Temple's inequality by Wick ordering in two dimensions

(a) A particle in two dimensions has H = −∇² + V with V = 2x⁴ + x³y/10 + y⁴/4 − x²y/10 + 4x² + 4y² (ħ²/2m = 1). E₀ is its lowest energy. Enclose E₀ from the mean and variance of H in a Gaussian.
(b) As in (a), with V = 2x⁴ + 2x³y + y⁴/4 − x²y/10 + 4x² + 4y².

Bounds are rounded outwards (lower ones down, upper ones up), and energy variances are rounded up. Gaps and percentages come from the rounded numbers as printed.

(a) The ground state is unchanged by every reversal of coordinates that keeps V; let E₁ be the next such level. With V₀ = 4x² + 4y²,
  V − V₀ = 2(x² + xy/40 − y²/8 − y/40)² + (7/32)(xy/35 + y² − y/35 − 8/7)² + (349/700)(xy + y/349 + 5/349)² + (174/349)(y − 5/348)² − 199/696
V₀'s first such excited state is the one that grows as x times its Gaussian, at 2 + 2 + 4 = 8, so E₁ ≥ 8 − 199/696 > 77/10 = ρ. If E₁ ≥ ρ, then (H − E₀)(H − ρ) ≥ 0, so a state of mean energy η < ρ and variance σ² gives Temple's bounds η − σ²/(ρ − η) ≤ E₀ ≤ η.

If a Gaussian φ² gives x the variance α, the Wick powers :x²: = x² − α, :x³: = x³ − 3αx and :x⁴: = x⁴ − 6αx² + 3α² are orthogonal, with ⟨(:xⁿ:)²⟩ = n!αⁿ. Mixed powers are their products. In them, the constant term of Hφ/φ is η and the rest gives σ².

Take φ = e^(−3x²/2 − y²), with variances (1/6, 1/4). Then
  Hφ/φ = 2x⁴ + x³y/10 + y⁴/4 − x²y/10 − 5x² + 5
    = 2:x⁴: + (1/10):x³y: + (1/4):y⁴: − (1/10):x²y: − 3:x²: + (1/20):xy: + (3/8):y²: − (1/60):y: + 841/192
  σ² = 2²(1/54) + (1/10)²(1/144) + (1/4)²(3/32) + (1/10)²(1/72) + 3²(1/18) + (1/20)²(1/24) + (3/8)²(1/8) + (1/60)²(1/4) ≤ 0.598
with 84% of that from :x²:. So η = 841/192 and E₀ ≥ 841/192 − 0.598/(77/10 − 841/192) > 4.200.

Take φ = e^(−5x²/4 − 21y²/20), with variances (1/5, 5/21). Then
  Hφ/φ = 2x⁴ + x³y/10 + y⁴/4 − x²y/10 − 9x²/4 − 41y²/100 + 23/5
    = 2:x⁴: + (1/10):x³y: + (1/4):y⁴: − (1/10):x²y: + (3/20):x²: + (3/50):xy: − (37/700):y²: − (1/50):y: + 21241/4900
  σ² = 2²(24/625) + (1/10)²(2/175) + (1/4)²(5000/64827) + (1/10)²(2/105) + (3/20)²(2/25) + (3/50)²(1/21) + (37/700)²(50/441) + (1/50)²(5/21) ≤ 0.162
with 95% of that from :x⁴:. So η = 21241/4900 and E₀ ≥ 21241/4900 − 0.162/(77/10 − 21241/4900) > 4.286.

So 4.286 ≤ E₀ ≤ 4.335, a gap of 1.1% of the zero-point energy. Numerically (uncertified) E₀ ≈ 4.3283. On the same scale the lower bounds 4.200 and 4.286 miss it by 3.0% and 0.98%, and the upper bounds 4.381 and 4.335 by 1.2% and 0.15%.

(b) With V₀ = 4x² + 4y²,
  V − V₀ = 2(x² + xy/2 − y²/5 − y/40 − 1/20)² + (17/100)(20xy/17 + y² − y/17 − 12/17)² + (11/170)(xy + 25y/44 + 31/22)² + (1/5)(x + y/2)² + (7/55)(y − 27/56)² − 111/448
V₀'s first such excited state is the one that grows as x times its Gaussian, at 2 + 2 + 4 = 8, so E₁ ≥ 8 − 111/448 > 77/10 = ρ.

Take φ = e^(−3x²/2 − y²), with variances (1/6, 1/4). Then
  Hφ/φ = 2x⁴ + 2x³y + y⁴/4 − x²y/10 − 5x² + 5
    = 2:x⁴: + 2:x³y: + (1/4):y⁴: − (1/10):x²y: − 3:x²: + :xy: + (3/8):y²: − (1/60):y: + 841/192
  σ² = 2²(1/54) + 2²(1/144) + (1/4)²(3/32) + (1/10)²(1/72) + 3²(1/18) + (1/24) + (3/8)²(1/8) + (1/60)²(1/4) ≤ 0.668
with 75% of that from :x²:. So η = 841/192 and E₀ ≥ 841/192 − 0.668/(77/10 − 841/192) > 4.178.

Take φ = e^(−5x²/4 − y²), with variances (1/5, 1/4). Then
  Hφ/φ = 2x⁴ + 2x³y + y⁴/4 − x²y/10 − 9x²/4 + 9/2
    = 2:x⁴: + 2:x³y: + (1/4):y⁴: − (1/10):x²y: + (3/20):x²: + (6/5):xy: + (3/8):y²: − (1/50):y: + 6939/1600
  σ² = 2²(24/625) + 2²(3/250) + (1/4)²(3/32) + (1/10)²(1/50) + (3/20)²(2/25) + (6/5)²(1/20) + (3/8)²(1/8) + (1/50)²(1/4) ≤ 0.3
with 51% of that from :x⁴:. So η = 6939/1600 and E₀ ≥ 6939/1600 − 0.3/(77/10 − 6939/1600) > 4.247.

So 4.247 ≤ E₀ ≤ 4.337, a gap of 2.1% of the zero-point energy. Numerically (uncertified) E₀ ≈ 4.3197. On the same scale the lower bounds 4.178 and 4.247 miss it by 3.3% and 1.7%, and the upper bounds 4.381 and 4.337 by 1.4% and 0.40%.